Using the spin of an open shell in a 2-RDM bound: 7 electrons in 5 orbitals of the radical cation of thionitrous acid with its N–S–H angle at 120°

HNOS⁺, the radical cation of thionitrous acid (SMILES SN=O), with its N–S–H angle set to 120°. It lies in the xy plane. Bond lengths in Å: S–N 1.56; N–O 1.16. We keep 7 electrons in 5 localized ROHF/6-31G orbitals of the doublet, and freeze the other 24. Filled in the mean field: 1 = π(N–O), 2 = πz(N–O), 3 = πz(S–N). Half filled: 4 = π*(N–O). Empty: 5 = πz*(S–N–O).

H = Σ h_pq E_pq + ½ Σ (pq|rs)(E_pq E_rs − δ_qr E_ps), where E_pq = a_p†a_q + b_p†b_q, and a and b annihilate up and down electrons. Our bounds are for this finite model, defined by these rounded integrals, with h_pq = h_qp, (pq|rs) = (qp|rs) = (rs|pq) and all others zero. All energies are in millihartree.
h11 = −3687, h22 = −3672, h33 = −2608, h44 = −3313, h55 = −3149, h14 = 125, h23 = −148, h25 = −57, h35 = 443
(11|11) = 576, (11|22) = 526, (11|33) = 304, (11|44) = 549, (11|55) = 502, (22|22) = 631, (22|33) = 273, (22|44) = 540, (22|55) = 509, (33|33) = 440, (33|44) = 289, (33|55) = 353, (44|44) = 566, (44|55) = 479, (55|55) = 534
(12|12) = 20, (13|13) = 5, (14|14) = 184, (15|15) = 17, (23|23) = 23, (24|24) = 20, (25|25) = 154, (34|34) = 5, (35|35) = 85, (45|45) = 19
(11|14) = 6, (11|23) = 24, (11|25) = −1, (11|35) = −109, (22|14) = −93, (22|23) = −9, (22|25) = 101, (22|35) = −117, (33|14) = 55, (33|23) = 11, (33|25) = −58, (33|35) = 44, (44|14) = −61, (44|23) = 2, (44|25) = 53, (44|35) = −97, (55|14) = 33, (55|23) = 33, (55|25) = −37, (55|35) = −100
(12|13) = 3, (12|15) = −2, (12|24) = −9, (12|34) = 7, (12|45) = −18, (13|15) = −7, (13|24) = 6, (13|34) = 3, (13|45) = −4, (14|23) = 47, (14|25) = −137, (14|35) = −4, (15|24) = −15, (15|34) = −4, (15|45) = 6, (23|25) = −54, (23|35) = −21, (24|34) = −1, (24|45) = 5, (25|35) = 6, (34|45) = −7

How cheaply can we narrow the window on the energy E of the lowest doublet, and how much comes from its spin alone? The variational 2-RDM (two-electron reduced density matrix) lower bound, or bootstrap, is a semidefinite program. Its unknowns are the one- and two-body moments (expectation values), and it minimizes ⟨H⟩ under conditions that the true state meets. The moments that it finds, the minimizer, need not be those of any state. They can be taken real, and averaged over spin rotations and the changes of orbitals' signs that leave H unchanged. For an open shell, averaging over rotations makes the program smaller but the bound weaker. We start with the sum rules ⟨N⟩ = 7, ⟨E_pq N⟩ = 7⟨E_pq⟩ and ⟨S²⟩ = ¾, and with ⟨O†O⟩ ≥ 0 for every O that removes two electrons (the P condition), adds two (Q) or moves one (G). Our plan from the start is to take the state with Sz = S in place of the average over rotations. In the first step we compare that with some cheap conditions, and then we set a target for the gap. At each later step we try further conditions, going on to larger ones, up to a limit, if none gains much. We shortlist them by their results, and from that list keep the cheapest that meets the target, or else the cheapest that gains at least three quarters as much as the best.

For orbital 1, say, α1 = a1†a1, β1 = b1†b1, α1′ = 1 − α1, n1 = E11, m1 = 2 − n1, q1 = n1 − 1, S1 is its spin, and z1, s1 and d1 project on zero, single and double occupation. A configuration lists the number of electrons in each orbital. The upper bound comes from a trial state, here the lowest doublet eigenvector, at −14804.818. Its main configurations, with their weights rounded down, are 22210 91.4%, 11221 3.6%, 20212 2.0%, 21211 0.83%, 22012 0.77%, 12220 0.69%. Numbers are computed in floating point unless they are called proved. Proved bounds are rounded outwards. Unproved energies and gains can be off by 1 in their last digit, as we round them so that they add up. Working uses the printed numbers, an expectation value given without working uses the unrounded moments, and a 0 may be a small number rounded.

Step 1. P, Q and G give −14809.710, which leaves a gap of 4.892. We show a few of the moments, rounded, in units of 10⁻⁴. We mostly pick ones that differ a lot from the trial state's, or that a test below depends on.
moment | meaning | trial state | minimizer
d5 | πz*(S–N–O) doubly occupied | 322 | 398
S1·S2 | spin correlation of π(N–O) and πz(N–O) | −52 | −151
S1·S3 | spin correlation of π(N–O) and πz(S–N) | −2 | 5
S1·S4 | spin correlation of π(N–O) and π*(N–O) | 0 | −11
S2·S4 | spin correlation of πz(N–O) and π*(N–O) | 0 | 121
E52² | a pair from πz(N–O) to πz*(S–N–O) | −2808 | −2969
E51E42 | electrons from π(N–O) to πz*(S–N–O) and from πz(N–O) to π*(N–O) | −895 | −518
Against the trial state, the minimizer changes the terms of H that move no electrons by +9.04. Among the others, it saves most on moving two electrons from π(N–O) and πz(N–O) to π*(N–O) and πz*(S–N–O) (−8.30).

In this step we search separately for inequalities that involve the total spin, and reserve up to two numbered tests for them, even if other kinds of test promise more. To find the other numbered tests, we scan thousands of simple inequalities and equations at the minimizer, and pick a few that it breaks, favouring short ones with a large estimated gain.

(1) While π*(N–O) holds one electron, the other orbitals have spin 0 or 1, to make ½ in all. Then S4·S = ½(S² + S4² − (S − S4)²) is ¾ or −¼. So S4·S ≤ ¾ s4.
⟨S4·S⟩ = ⟨¾ s4 + S1·S4 + S2·S4 + S3·S4 + S4·S5⟩ = ¾(9487) + (−11) + 121 + (−38) + (−16) ≈ 7171
⟨¾ s4 − S4·S⟩ = ¾(9487) − 7171 ≈ −56, which is impossible. The trial state gives 6.9.

(2) Let T = S3 + S4, the spin of πz(S–N) and π*(N–O), and R = S − T. They must couple to spin ½, so T·S = ½(S² + T² − R²) is 0 if T² = 0, and otherwise has these ranges: T² = ¾, −¼ to ¾; T² = 2, −½ to 1. So T² − T·S ≥ 0.
⟨T·R⟩ = ⟨S1·S3 + S2·S3 + S3·S5 + S1·S4 + S2·S4 + S4·S5⟩ = 5 + (−8) + (−10) + (−11) + 121 + (−16) = 81
With T·S = T² + T·R, ⟨T² − T·S⟩ = ⟨−T·R⟩ = −81, which is impossible. The trial state gives 16.4. Mixing in 81/97.4 ≈ 83% of the trial state would repair it, so alone it can close at most that much of the gap.

(3) An odd number of electrons in π(N–O) and π*(N–O) leaves a net spin. With Y = m1 − q4 and T = S1 + 2 S2 − S4 + 2 S5, Y + 2Tz is odd, so its square is at least 1, and averaging over rotations gives 3Y² + 4T² ≥ 3.
⟨Y²⟩ = ⟨1 + m1 + 2 z1 − s4 − 2 m1q4⟩ = 10000 + 531 + 2(12) − 9487 − 2(516) = 36
⟨T²⟩ = ⟨¾ s1 + 3 s2 + ¾ s4 + 3 s5 + 4 S1·S2 − 2 S1·S4 + 4 S1·S5 − 4 S2·S4 + 8 S2·S5 − 4 S4·S5⟩ = ¾(506) + 3(524) + ¾(9487) + 3(465) + 4(−151) − 2(−11) + 4(84) − 4(121) + 8(−351) − 4(−16) ≈ 6988
⟨3Y² + 4T² − 3⟩ = 3(36) + 4(6988) − 30000 = −1940, which is impossible. The trial state gives 583. So alone it can close at most 1940/2523 ≈ 77% of the gap.

Erdahl's T1 condition is ⟨O†O + OO†⟩ ≥ 0 for any sum O of products of three annihilators. The three-body terms cancel. T2 is like T1, but for products of a creator followed by two annihilators. T2′ extends T2 by letting each of its two squares add its own single annihilators, on any of the same orbitals, to O. Three sets in braces give the orbitals for each of O's three factors. Doublet or quartet limits O to that spin.
A condition's cost is its number of Lagrange multipliers: one for an equation or inequality, and r(r + 1)/2 for each spin block with r rows, which makes 1000 for P, Q and G. Its least eigenvalue is that of its matrix at the current minimizer, in the moments' units, with a row for each distinct product of operators. Its gain is the rise in the bound when we add it and solve again.
Instead of averaging over rotations, we can take the member |ψ⟩ of the multiplet with Sz = S. Its up and down moments are then separate unknowns, the sum rules say that N↑ − 4, N↓ − 3 and S₊ = Σ a_p†b_p annihilate it, and each block has one change in Sz instead of one spin.
To search for good orbitals for a type of condition, we estimate the gains of many choices, solve with up to three of the most promising, and list the best. Other candidates may just take the orbitals of a numbered test. In all we solve with 14 conditions, and list 11.
condition | cost | least eigenvalue | gain
(1) alone | 1 | – | 0.122
(3) alone | 1 | – | 0.169
(2) alone | 1 | – | 0.206
(1) for every choice of orbitals | 5 | – | 0.122
(2) for every choice of orbitals | 10 | – | 0.206
quartet T1 | 55 | 15 | 0.000
(3) for every choice of orbitals | 60 | – | 0.169
T2′ on {1,4}†{2}{2,5} | 108 | −75 | 0.405
quartet T2 on {1,3,5}†{1,3,5}{2,3,5} | 171 | −35 | 0.451
T2 on {2,3,5}†{1,4}{2,5} | 378 | −116 | 0.771
P, Q and G for Sz = S | 2795 | – | 2.781
Taking Sz = S gains most in this table, but we put a low cap on the others' cost. Adding all of T1 instead would gain 0.739 at a cost of 875. As planned, we take Sz = S from now on, and the gap falls to 2.111. We set a target of 0.3.

Step 2.
moment | meaning | trial state | minimizer
n5 | electrons in πz*(S–N–O) | 1103 | 1185
m2n5 | holes in πz(N–O) times electrons in πz*(S–N–O) | 1375 | 1500
α1 − β1 | spin density of π(N–O) | 457 | 491
α4 − β4 | spin density of π*(N–O) | 9521 | 9472
E41E52 | electrons from π(N–O) to π*(N–O) and from πz(N–O) to πz*(S–N–O) | 2490 | 2690

The negative eigenvalues of the whole T1 matrix, over spin orbitals, add up to −123 in those units, with most weight on products of the orbitals 125 (24%), 245 (24%), 155 (11%) and 224 (9%). Those of T2 add up to −1384, led by 2†12 (5%), 2†25 (5%), 5†25 (5%) and 2†24 (5%).

(4) This tests the amplitude for moving two electrons from π(N–O) and π*(N–O) to πz(N–O) and πz*(S–N–O) with the T2 operators u = a1†b2b5, v = a1†b1b4 and w = a2†b2b4, writing (u,v) for ⟨u†v + vu†⟩.
(u,u) = ⟨α1′β2β5 + α1β2′β5′⟩ = ⟨β2′ − α1′β2′ + α1′β5 − β2′β5⟩ = 467 − 6 + 4 − 467 = −2, which is already impossible
(v,v) = ⟨α1′β1β4 + α1β1′β4′⟩ = ⟨β1′ − α1′β1′ + α1′β4 − β1′β4⟩ = 502 − 4 + 6 − 502 = 2
(w,w) = ⟨α2′β2β4 + α2β2′β4′⟩ = ⟨β2′ − α2′β2′ + α2′β4 − β2′β4⟩ = 467 − 249 + 249 − 196 = 271
(u,v) = ⟨b2†b5†b4b1⟩ = 0
(u,w) = ⟨−a2†b5†b4a1⟩ = −27
(v,w) = ⟨−a1†b2†b1a2⟩ = −34
For O = 5u + 4v + w, (O,O) = 25(−2) + 16(2) + 271 + 40(0) + 10(−27) + 8(−34) = −289, which is impossible. The trial state gives 113. So alone it can close at most 289/402 ≈ 72% of the gap.

(5) In a doublet, the spins of πz(S–N) and πz*(S–N–O) are correlated equally along every axis, since 3 S3z S5z − S3·S5 has spin 2, which can't couple ½ to ½.
⟨3 S3z S5z − S3·S5⟩ = ⟨−½ α3′α5 + ½ β3′α5 + ½ α3′β5 + a3†b5†b3a5 − ½ β3′β5⟩ = −½(92) + ½(91) + ½(84) + 2 − ½(96) = −4.5, which is impossible.

Braces limit O to some orbitals. We can ask that a few orbitals have a positive reduced density matrix, with only the electron numbers and spins that the other orbitals can complete. Its higher moments are new unknowns, shared with any other condition on those orbitals. Spin-resolved P, Q and G count only the part of O|ψ⟩ whose spin equals its Sz = M ≥ 0. With O′ = [S₊, O] and O″ = [S₊, O′], its squared norm is ⟨O†O⟩ − ⟨O′†O′⟩/(2M + 2) + ⟨O″†O″⟩/(2(2M + 2)(2M + 3)). The quadrupole sum rules say that all two-body operators of spin 2 have zero expectation in a doublet. The Brillouin conditions are ⟨[H, E_pq]⟩ = 0, which holds in any eigenstate.
We solve with 15 conditions, and list 12.
condition | cost | least eigenvalue | gain
(4) alone | 1 | – | 0.040
(4) with any coefficients | 6 | −6.7 | 0.044
Brillouin conditions | 10 | – | 0.000
quadrupole sum rules | 55 | – | 0.137
T1 on {2,4,5} | 92 | −5.9 | 0.007
density matrix of {1,2,5} | 100 | – | 0.293
T1 on {2}{1,4}{2,3,5} | 230 | −34 | 0.149
T2 on {1,4}†{2}{2,3,5} | 230 | −39 | 0.218
density matrices of {1,2,5}, {2,4,5} and {3,4,5} | 300 | – | 0.424
spin-resolved Q | 380 | 0 | 0.000
spin-resolved P | 380 | 10 | 0.000
spin-resolved G | 1600 | −3.4 | 0.063
Nothing comes from the Brillouin conditions, since P, Q and G are the same in any orbitals, so that no rotation of the minimizer can lower its energy. We keep the density matrices of {1,2,5}, {2,4,5} and {3,4,5}, and the gap falls to 1.687.

Step 3.
moment | meaning | trial state | minimizer
d5 | πz*(S–N–O) doubly occupied | 322 | 353
n5 | electrons in πz*(S–N–O) | 1103 | 1188
α1 − β1 | spin density of π(N–O) | 457 | 474
α4 − β4 | spin density of π*(N–O) | 9521 | 9483
E41E52 | electrons from π(N–O) to π*(N–O) and from πz(N–O) to πz*(S–N–O) | 2490 | 2637

The negative eigenvalues of T1 add up to −76, led by 245 (34%), 125 (25%), 334 (8%) and 155 (6%). Those of T2 add up to −886, led by 2†12 (6%), 2†24 (6%), 2†25 (5%) and 5†45 (5%).

(6) In a doublet, the spins of π*(N–O) and πz*(S–N–O) are correlated equally along every axis, since S4·S5 − 3 S4z S5z has spin 2, which can't couple ½ to ½.
⟨S4·S5 − 3 S4z S5z⟩ = ⟨−½ α4α5 + ½ β4α5 + ½ α4β5 − a4†b5†b4a5 − ½ β4β5⟩ = −½(617) + ½(272) + ½(549) − 5 − ½(202) = −4, which is impossible.

(7) This tests the amplitude for moving two electrons from π(N–O) and πz(N–O) to π*(N–O) and πz*(S–N–O) with the T2 operators u = a5†b1b5, v = a2†b1b5, w = a2†b4b5 and x = a1†b1b4.
(u,u) = ⟨β1α5′β5 + β1′α5β5′⟩ = ⟨β5 + β1′α5 − β1′β5 − α5β5⟩ = 262
(v,v) = ⟨β1α2′β5 + β1′α2β5′⟩ = ⟨β1′ − β1′α2′ − β1′β5 + α2′β5⟩ = 297
(w,w) = ⟨α2′β4β5 + α2β4′β5′⟩ = ⟨1 − α2′ − β4 − β5 + α2′β4 + α2′β5 + β4β5⟩ = 9139
(x,x) = ⟨α1′β1β4 + α1β1′β4′⟩ = ⟨β1′ − α1′β1′ + α1′β4 − β1′β4⟩ = 4
(u,v) = ⟨a5†a2β1′ − a5†a2β5⟩ = −225
(u,w) = ⟨−a5†b4†b1a2⟩ = −1407
(u,x) = ⟨−a5†b4†b5a1⟩ = 15
(v,w) = ⟨−b4†b1 + b4†b1α2′ + b4†b1β5⟩ = 670
(v,x) = ⟨−a1†b5†b4a2⟩ = −34
(w,x) = ⟨a1†b5†b1a2⟩ = 9
For O = 17u + 8v + 2w + x, (O,O) = 289(262) + 64(297) + 4(9139) + 4 + 272(−225) + 68(−1407) + 34(15) + 32(670) + 16(−34) + 4(9) = −4148, which is impossible. The trial state gives 923.

We solve with 23 conditions, and list 12. From a long list like this one we also drop some at random, but never the best of all.
condition | cost | least eigenvalue | gain
(7) with any coefficients | 10 | −12 | 0.098
quadrupole sum rules | 55 | – | 0.112
density matrix of {1,2,5} | 100 | – | 0.000
(7) for every choice of orbitals | 120 | – | 0.085
T1 on {2,5}{2,5}{1,4,5} | 162 | −16 | 0.116
T2 on {2}†{1,4}{2,5} | 176 | −9.5 | 0.073
spin-resolved Q | 380 | 0 | 0.000
spin-resolved P | 380 | 10 | 0.000
T2 on {2,5}†{1,5}{4,5} | 462 | −12 | 0.090
T1 on {1,2,4,5} | 620 | −17 | 0.126
T2′ on {2,5}†{1,4}{2,5} | 1128 | −29 | 0.628
spin-resolved G | 1600 | −1.9 | 0.041
The last addition has cut the gain of the density matrix of {1,2,5} from 0.293 to 0.000. We keep T2′ on {2,5}†{1,4}{2,5}, and the gap falls to 1.059.

Step 4.
moment | meaning | trial state | minimizer
n5 | electrons in πz*(S–N–O) | 1103 | 1195
z1 | π(N–O) empty | 4 | 8
α4 − β4 | spin density of π*(N–O) | 9521 | 9452
α5 − β5 | spin density of πz*(S–N–O) | 77 | 109
E41E52 | electrons from π(N–O) to π*(N–O) and from πz(N–O) to πz*(S–N–O) | 2490 | 2571
Against the trial state, the minimizer changes the terms of H that move no electrons by +3.76. Among the others, it saves most on moving two electrons from π(N–O) and πz(N–O) to π*(N–O) and πz*(S–N–O) (−1.98), then an electron from πz(N–O) to πz(S–N) (−0.76).

The negative eigenvalues of T1 add up to −44, led by 155 (17%), 245 (17%), 125 (15%) and 345 (10%). Those of T2 add up to −665, led by 3†25 (5%), 3†15 (4%), 2†15 (4%) and 5†24 (4%).

(8) This tests the amplitude for moving an electron from π(N–O) to π*(N–O) with the T2 operators u = a1†b1b4, v = a4†b2b5, w = a2†b2b4 and x = a5†b1b5.
(u,u) = ⟨α1′β1β4 + α1β1′β4′⟩ = ⟨β1′ − α1′β1′ + α1′β4 − β1′β4⟩ = 493 − 8 + 9 − 492 = 2
(v,v) = ⟨β2α4′β5 + β2′α4β5′⟩ = ⟨β5 + β2′α4 − β2′β5 − α4β5⟩ = 543 + 450 − 446 − 541 = 6
(w,w) = ⟨α2′β2β4 + α2β2′β4′⟩ = ⟨β2′ − α2′β2′ + α2′β4 − β2′β4⟩ = 452 − 231 + 239 − 195 = 265
(x,x) = ⟨β1α5′β5 + β1′α5β5′⟩ = ⟨β5 + β1′α5 − β1′β5 − α5β5⟩ = 543 + 266 − 203 − 337 = 269
(u,v) = 0
(u,w) = ⟨−a1†b2†b1a2⟩ = −33
(u,x) = ⟨−a5†b4†b5a1⟩ = 16
(v,w) = ⟨−a2†b5†b4a4⟩ = −16
(v,x) = ⟨−a5†b2†b1a4⟩ = 7
(w,x) = 0
For O = 14u + 4v + 2w − x, (O,O) = 196(2) + 16(6) + 4(265) + 269 + 112(0) + 56(−33) − 28(16) + 16(−16) − 8(7) − 4(0) = −791, which is impossible. The trial state gives 200. So alone it can close at most 791/991 ≈ 80% of the gap.

(9) In a doublet, the spins of π(N–O) and π*(N–O) are correlated equally along every axis, since 3 S1z S4z − S1·S4 has spin 2, which can't couple ½ to ½.
⟨3 S1z S4z − S1·S4⟩ = ⟨−½ α1′α4 + ½ β1′α4 + ½ α1′β4 + a1†b4†b1a4 − ½ β1′β4⟩ = −½(15) + ½(489) + ½(9) + 1 − ½(492) = −3.5, which is impossible.

We solve with 12 conditions, and list 10.
condition | cost | least eigenvalue | gain
(8) alone | 1 | – | 0.037
(8) with any coefficients | 10 | −3.7 | 0.038
quadrupole sum rules | 55 | – | 0.147
T1 on {1,2,3} | 92 | 9145 | 0.000
spin-resolved Q | 380 | 0 | 0.000
spin-resolved P | 380 | 13 | 0.000
density matrices of {1,2,4}, {1,3,4}, {1,4,5} and {2,3,5} | 400 | – | 0.132
spin-resolved G | 1600 | −3.4 | 0.063
all of T1 | 2660 | −28 | 0.292
T2′ on {2,3}†{1,2,3}{2,3,4,5} | 5034 | −8.9 | 0.146
The last addition has raised the gain of the quadrupole sum rules from 0.112 to 0.147. We keep all of T1, and the gap falls to 0.767.

Step 5.
moment | meaning | trial state | minimizer
n5 | electrons in πz*(S–N–O) | 1103 | 1217
z1 | π(N–O) empty | 4 | 13
α4 − β4 | spin density of π*(N–O) | 9521 | 9417
α5 − β5 | spin density of πz*(S–N–O) | 77 | 146
E41E52 | electrons from π(N–O) to π*(N–O) and from πz(N–O) to πz*(S–N–O) | 2490 | 2563

(10) This tests the amplitude for moving two electrons from πz(N–O) and π*(N–O) to π(N–O) and πz*(S–N–O) with the T2 operators u = a1†b1b4, v = a4†b2b5, w = a2†b1b5 and x = a5†b2b4.
(u,u) = ⟨α1′β1β4 + α1β1′β4′⟩ = ⟨β1′ − α1′β1′ + α1′β4 − β1′β4⟩ = 482 − 13 + 14 − 480 = 3
(v,v) = ⟨β2α4′β5 + β2′α4β5′⟩ = ⟨β5 + β2′α4 − β2′β5 − α4β5⟩ = 536 + 442 − 440 − 532 = 6
(w,w) = ⟨β1α2′β5 + β1′α2β5′⟩ = ⟨β1′ − β1′α2′ − β1′β5 + α2′β5⟩ = 482 − 234 − 195 + 231 = 284
(x,x) = ⟨β2β4α5′ + β2′β4′α5⟩ = ⟨β4 − β2′β4 + β2′α5 − β4α5⟩ = 499 − 191 + 251 − 275 = 284
(u,v) = 0
(u,w) = ⟨−a1†b5†b4a2⟩ = −34
(u,x) = ⟨−a5†b1†b2a1⟩ = −21
(v,w) = ⟨−a4†b1†b2a2⟩ = −19
(v,x) = ⟨−a5†b5†b4a4⟩ = −11
(w,x) = 0
For O = 14u + 6v + 2w + x, (O,O) = 196(3) + 36(6) + 4(284) + 284 + 168(0) + 56(−34) + 28(−21) + 24(−19) + 12(−11) + 4(0) = −856, which is impossible. The trial state gives 102.

(11) In a doublet, the spins of πz(N–O) and πz*(S–N–O) are correlated equally along every axis, since 3 S2z S5z − S2·S5 has spin 2, which can't couple ½ to ½.
⟨3 S2z S5z − S2·S5⟩ = ⟨−½ α2′α5 + ½ β2′α5 + ½ α2′β5 + a2†b5†b2a5 − ½ β2′β5⟩ = −½(483) + ½(251) + ½(231) + 218 − ½(440) = −2.5, which is impossible.

We solve with 9 conditions, and list 8.
condition | cost | least eigenvalue | gain
(10) alone | 1 | – | 0.046
(10) with any coefficients | 10 | −3.6 | 0.047
quadrupole sum rules | 55 | – | 0.205
density matrix of {1,2,4} | 100 | – | 0.206
spin-resolved P | 380 | 14 | 0.000
spin-resolved Q | 380 | 0 | 0.000
density matrices of {1,2,4}, {1,3,4}, {1,4,5} and {2,3,5} | 400 | – | 0.249
spin-resolved G | 1600 | −4.5 | 0.096
The last addition has raised the gain of the quadrupole sum rules from 0.147 to 0.205. We keep the quadrupole sum rules, and the gap falls to 0.562.

Step 6.
moment | meaning | trial state | minimizer
n5 | electrons in πz*(S–N–O) | 1103 | 1207
z1 | π(N–O) empty | 4 | 11
α4 − β4 | spin density of π*(N–O) | 9521 | 9425
α5 − β5 | spin density of πz*(S–N–O) | 77 | 145
E41E52 | electrons from π(N–O) to π*(N–O) and from πz(N–O) to πz*(S–N–O) | 2490 | 2555

The negative eigenvalues of T2 add up to −287, led by 2†34 (5%), 3†12 (4%), 2†12 (4%) and 2†25 (4%).

(12) This tests the amplitude for moving an electron from π(N–O) to π*(N–O) with the T2 operators u = a1†b1b2, v = a1†b2b4, w = a1†b1b5 and x = a2†b1b4.
(u,u) = ⟨α1′β1β2 + α1β1′β2′⟩ = ⟨α1′ − α1′β1′ − α1′β2′ + β1′β2′⟩ = 175
(v,v) = ⟨α1′β2β4 + α1β2′β4′⟩ = ⟨β2′ − α1′β2′ + α1′β4 − β2′β4⟩ = 250
(w,w) = ⟨α1′β1β5 + α1β1′β5′⟩ = ⟨β1′ − α1′β1′ + α1′β5 − β1′β5⟩ = 289
(x,x) = ⟨β1α2′β4 + β1′α2β4′⟩ = ⟨β1′ − β1′α2′ − β1′β4 + α2′β4⟩ = 5
(u,v) = ⟨−b4†b1α1′ + b4†b1β2′⟩ = −151
(u,w) = ⟨b5†b2α1′ − b5†b2β1′⟩ = 37
(u,x) = ⟨−a1†b4†b2a2⟩ = 9
(v,w) = ⟨b1†b5†b4b2⟩ = 156
(v,x) = ⟨−a2†b2†b1a1⟩ = −30
(w,x) = ⟨−a2†b5†b4a1⟩ = −30
For O = 3u + 3v − 2w + x, (O,O) = 9(175) + 9(250) + 4(289) + 5 + 18(−151) − 12(37) + 6(9) − 12(156) + 6(−30) − 4(−30) = −54, which is impossible. The trial state gives 40. So alone it can close at most 54/94 ≈ 57% of the gap.

We solve with 10 conditions, and list 8.
condition | cost | least eigenvalue | gain
(12) alone | 1 | – | 0.018
(12) for every choice of orbitals | 120 | – | 0.018
spin-resolved P | 380 | 13 | 0.000
spin-resolved Q | 380 | 0 | 0.000
density matrices of {1,2,3}, {1,2,4}, {1,3,4} and {1,4,5} | 400 | – | 0.191
T2 on {1,2,4} | 1422 | −0.15 | 0.000
spin-resolved G | 1600 | −3.2 | 0.080
T2 on {2,3,5}†{1,4}{2,3,5} | 3312 | −12 | 0.451
We keep T2 on {2,3,5}†{1,4}{2,3,5}, and the gap falls to 0.111.

That meets the target. All three spin-resolved conditions and the quadrupole sum rules, in place of our additions, would leave 1.928. Leaving out each addition in turn would lose 0.002, 0.000, 0.001, 0.104 and 0.451. So all of T1, the costliest that the target can spare, could now be dropped, which would save 2660 and leave a gap of 0.112. For comparison, P, Q and G for Sz = S would leave 0.940 with all of T1 at a cost of 2660, or 0.000 with all of T2′ at a cost of 36960.

For the conditions that we kept, the Lagrange multipliers write H as a constant plus terms with nonnegative expectation values (a sum-of-squares certificate, too long to print). Rounding them and the trial state, checking in exact arithmetic and rounding the result outwards proves −14804.930 ≤ E ≤ −14804.817.
Evaluating the certificate in the trial state shows where the remaining gap is, rounded so as to add up: 0.003 in Q, 0.102 in G, 0.002 in all of T1 and 0.004 in T2 on {2,3,5}†{1,4}{2,3,5}. The other conditions have under 0.001 each.